Dicke model of 20 + 2 qubits with a diamagnetic term and a direct dipole coupling

Qubits with Pauli matrices X, Y, Z form groups of N = 20 and 2, and Σₛ sums over group s. They couple to an untruncated mode through q = a + a† and yₛ = ΣₛXᵢ/√Nₛ. In units of a's quantum,
H = a†a + 0.25Σ₁Zᵢ + 2Σ₂Zᵢ + 0.25q² + 0.6qy₁ + 0.3qy₂ + 0.25y₁².
Enclose the ground energy E over all spin sectors, and ⟨q²⟩.

Bounds are rounded outwards (lower ones down, upper ones up), and product states' energies are rounded up. Gaps come from the printed numbers.

With |A|² = A†A, a†a = |a − a†|²/4 + q²/4 − 1/2, so the commuting coordinates x = (q, y₁, y₂) have the potential xᵀKx/4, with K = [2, 1.2, 0.6; 1.2, 1, 0; 0.6, 0, 0]. The qubits' splittings are Δ = 0.5, 4. If each group were an oscillator (Holstein–Primakoff), the squared frequencies would be the eigenvalues of diag(1, 0.5, 4)(K + diag(0, 0.5, 4)), so z³ − 18.75z² + 43.34z − 11.4 = 0 and z ≈ 0.302, 2.35, 16.1. The unrounded roots estimate E as (Σ√z − 5.5)/2 − 9 ≈ −8.70313. A product state with ⟨X⟩ = 0, 0, and each mode in its best Gaussian state, gives E ≤ −8.54289. Ritz's method on 1488 permutation-symmetric states about it gives E ≤ −8.70289, a gain of C ≈ 0.160.

From below, subtract |A|²/4 for one operator A on each mode and each qubit, as if the ground state were a Gaussian in x.
For a: A = (a − a†) + 1.33q + 0.58y₁ + 0.11y₂. Its commutator leaves (1.33 − 1)/2 = 0.165.
For a qubit of group 1: A = −icY + 0.7(X − y₁/√20) + (0.41q + 1.07y₁ − 0.01y₂)/√20. Its own X has the weight 0.7 + (1.07 − 0.7)/20 = 0.7185, so c = 0.5/0.7185 ≈ 0.695894 makes the commutator supply 0.25Z. In the sum over the group, Σ(X − y/√N)² = N − y² and its cross terms cancel, so the group costs 20(c² + 0.7²)/4 ≤ 4.87135.
For a qubit of group 2: A = −icY + 2.01(X − y₂/√2) + (0.23q − 0.03y₁ + 2y₂)/√2. Its own X has the weight 2.01 + (2 − 2.01)/2 = 2.005, so c = 4/2.005 ≈ 1.99501, and the cost is 2(c² + 2.01²)/4 ≤ 4.01009.
Let W's rows be the linear forms in x that end each A. What is left of K is
K + diag(0, 0.7², 2.01²) − WᵀW = [0.0101, −0.0032, −0.0022; −0.0032, 0.0078, 0.0069; −0.0022, 0.0069, 0.0279].
That is positive semidefinite, with the nonzero pivots 0.010, 0.0068, 0.022, so E ≥ 0.165 − 4.87135 − 4.01009 = −8.71644.

With more digits, and with parts of W left out:
restriction | lower bound | gap/C | time
no x in the mode's A (adiabatic) | −9.317 | 3.8 | 10 ms
W diagonal | −9.461 | 4.7 | 10 ms
no q in the qubits' A | −8.782 | 0.49 | 10 ms
no y in the mode's A | −8.834 | 0.82 | 10 ms
no restriction | −8.70325 | 0.0023 | 10 ms
The oscillator estimate lies inside the enclosure.

Re-optimized squares give H + 0.01q² ≥ −8.69426 and H − 0.01q² ≥ −8.7124. Subtracting E ≤ −8.70289 and dividing shows 0.863 ≤ ⟨q²⟩ ≤ 0.951 in the ground state, where a's vacuum has 1.

With one thing changed, and C taken afresh in each row:
change | product state's ⟨X⟩ | its energy | oscillator estimate | E | gap/C
mode–qubit couplings × 0.25 | 0, 0 | −8.54289 | −8.61469 | [−8.61405, −8.61374] | 0.0044
× 0.5 | 0, 0 | −8.54289 | −8.62974 | [−8.62920, −8.62891] | 0.0034
× 0.75 | 0, 0 | −8.54289 | −8.65727 | [−8.65695, −8.65666] | 0.0025
× 1.5 | 0.797, 0.488 | −9.226 | unstable | [−9.465, −9.364] | 0.73
× 2 | 0.976, 0.781 | −16.012 | unstable | [−16.107, −16.040] | 2.4
each N × 4 | 0, 0 | −35.542893 | −35.703131 | [−35.703161, −35.703073] | 5.5e-4
each N × 20 | 0, 0 | −179.542893 | −179.703131 | [−179.703138, −179.703119] | 1.2e-4